A correlation in the hard-core lattice gas on the square lattice

The infinite square lattice has a site at each integer (x,y). Bonds join sites that differ by (1,0) or (0,1). Each site holds n = 0 or 1 particles. The Boltzmann weight has a factor (1 − nᵢnⱼ) for each bond and (2/3)^nᵢ for each site. Bound ⟨nᵢnⱼ⟩ on sites (0,0) and (1,−1), averaged over the lattice's symmetries, in any periodic Gibbs state.

Bounds are rounded outwards (lower ones down, upper ones up), and the gaps between them come from the printed numbers.

Averaging over lattice symmetries keeps a state Gibbs. In a Gibbs state any finite set of free sites has Boltzmann probabilities given its boundary (the Dobrushin–Lanford–Ruelle equations), but the boundary's distribution is unknown. So any quantity's average lies between its least and greatest conditional mean, and terms that average to zero by symmetry may be added to it first. The tables give these conditional means, with one boundary state for each distinct row of means, and in each ⟨X⟩ is the wanted average. Boundary states that break an exclusion, or leave the free sites no allowed state, cannot occur and are left out.

Let site 0 = (0,0) be free, with the boundary 1 = (1,0), 2 = (−1,0), 3 = (0,1), 4 = (0,−1). Take X = (n₁n₃ + n₁n₄ + n₂n₃ + n₂n₄)/4, Y = n₀ and V = (n₁ + n₂ + n₃ + n₄)/4. By symmetry ⟨Y⟩ = ⟨V⟩.
boundary | odds 0:1 | X | Y | V | X + (5/7)(Y − V)
0000 | 3:2 | 0 | 2/5 | 0 | 2/7
0001 | 1:0 | 0 | 0 | 1/4 | −0.179
0011 | 1:0 | 0 | 0 | 1/2 | −0.357
0101 | 1:0 | 1/4 | 0 | 1/2 | −0.107
0111 | 1:0 | 1/2 | 0 | 3/4 | −0.036
1111 | 1:0 | 1 | 0 | 1 | 2/7
X is least at 0000, 0001 and 0011, so ⟨X⟩ ≥ 0. X + (5/7)(Y − V) is greatest at 0000 and 1111, so ⟨X⟩ ≤ 2/7.

Let sites 0 = (0,0) and 1 = (0,1) be free, with the boundary 2 = (1,0), 3 = (−1,0), 4 = (0,−1), 5 = (1,1), 6 = (−1,1), 7 = (0,2). Take X = (n₀n₅ + n₀n₆ + n₁n₂ + n₁n₃)/4, Y = (n₀ + n₁)/2 and V = (n₂ + n₃ + n₅ + n₆)/4. By symmetry ⟨Y⟩ = ⟨V⟩.
boundary | odds 00:01:10 | X | Y | V | X + (10/29)(Y − V)
000000 | 3:2:2 | 0 | 2/7 | 0 | 20/203
000001 | 3:0:2 | 0 | 1/5 | 0 | 0.069
000010 | 3:0:2 | 1/10 | 1/5 | 1/4 | 0.083
000110 | 3:0:2 | 1/5 | 1/5 | 1/2 | 0.097
001001 | 1:0:0 | 0 | 0 | 0 | 0
001010 | 1:0:0 | 0 | 0 | 1/4 | −0.086
001110 | 1:0:0 | 0 | 0 | 1/2 | −0.172
X is least at 000000, 000001 and three other rows, so ⟨X⟩ ≥ 0. X + (10/29)(Y − V) is greatest at 000000, so ⟨X⟩ ≤ 20/203.

Using every such identity gives a linear program for the boundary states' probabilities. Each row below adds one set of free sites, which replaces any that it contains. Gaps are relative to |⟨nᵢnⱼ⟩|, which is 0.0564 at the last row's midpoint.
region added | unknowns | ⟨nᵢnⱼ⟩ ≥ | ⟨nᵢnⱼ⟩ ≤ | gap | time
each single site | 6 | 0.000 | 0.286 | 507% | <0.01 s
(0,0), (0,1) | 14 | 0.000 | 0.086 | 152% | 0.01 s
(0,0), (1,0), (0,1) | 42 | 0.040 | 0.086 | 82% | 0.03 s
(0,0), (0,1), (0,2) | 79 | 0.043 | 0.086 | 76% | 0.06 s
(0,0), (1,0), (0,1), (1,1) | 52 | 0.043 | 0.086 | 76% | 0.2 s
(1,−1), (0,0), (1,0), (2,0), (1,1) | 66 | 0.045 | 0.086 | 73% | 0.04 s
(1,−1), (0,0), (1,0), (2,0), (0,1), (1,1) | 156 | 0.045 | 0.064 | 34% | 0.1 s
(1,−1), (2,−1), (0,0), (1,0), (2,0), (0,1), (1,1) | 99 | 0.050 | 0.064 | 25% | 0.1 s
(1,−1), (0,0), (1,0), (2,0), (0,1), (1,1), (2,1), (1,2) | 263 | 0.050 | 0.063 | 23% | 0.6 s
(2,−2), (1,−1), (2,−1), (3,−1), (0,0), (1,0), (2,0), (0,1), (1,1) | 764 | 0.0537 | 0.0590 | 9.4% | 8 s

In row 8, the range is [0.000, 0.161] from one region and its own symmetries alone, [0.044, 0.074] with identities between single sites and [0.049, 0.065] with those between pairs. With the weight (2/3)^(nᵢ) changed to w^(nᵢ), row 8 gives [0.026, 0.029] at w = 1/3, [0.039, 0.046] at w = 1/2, [0.058, 0.078] at w = 4/5 and [0.062, 0.086] at w = 7/8.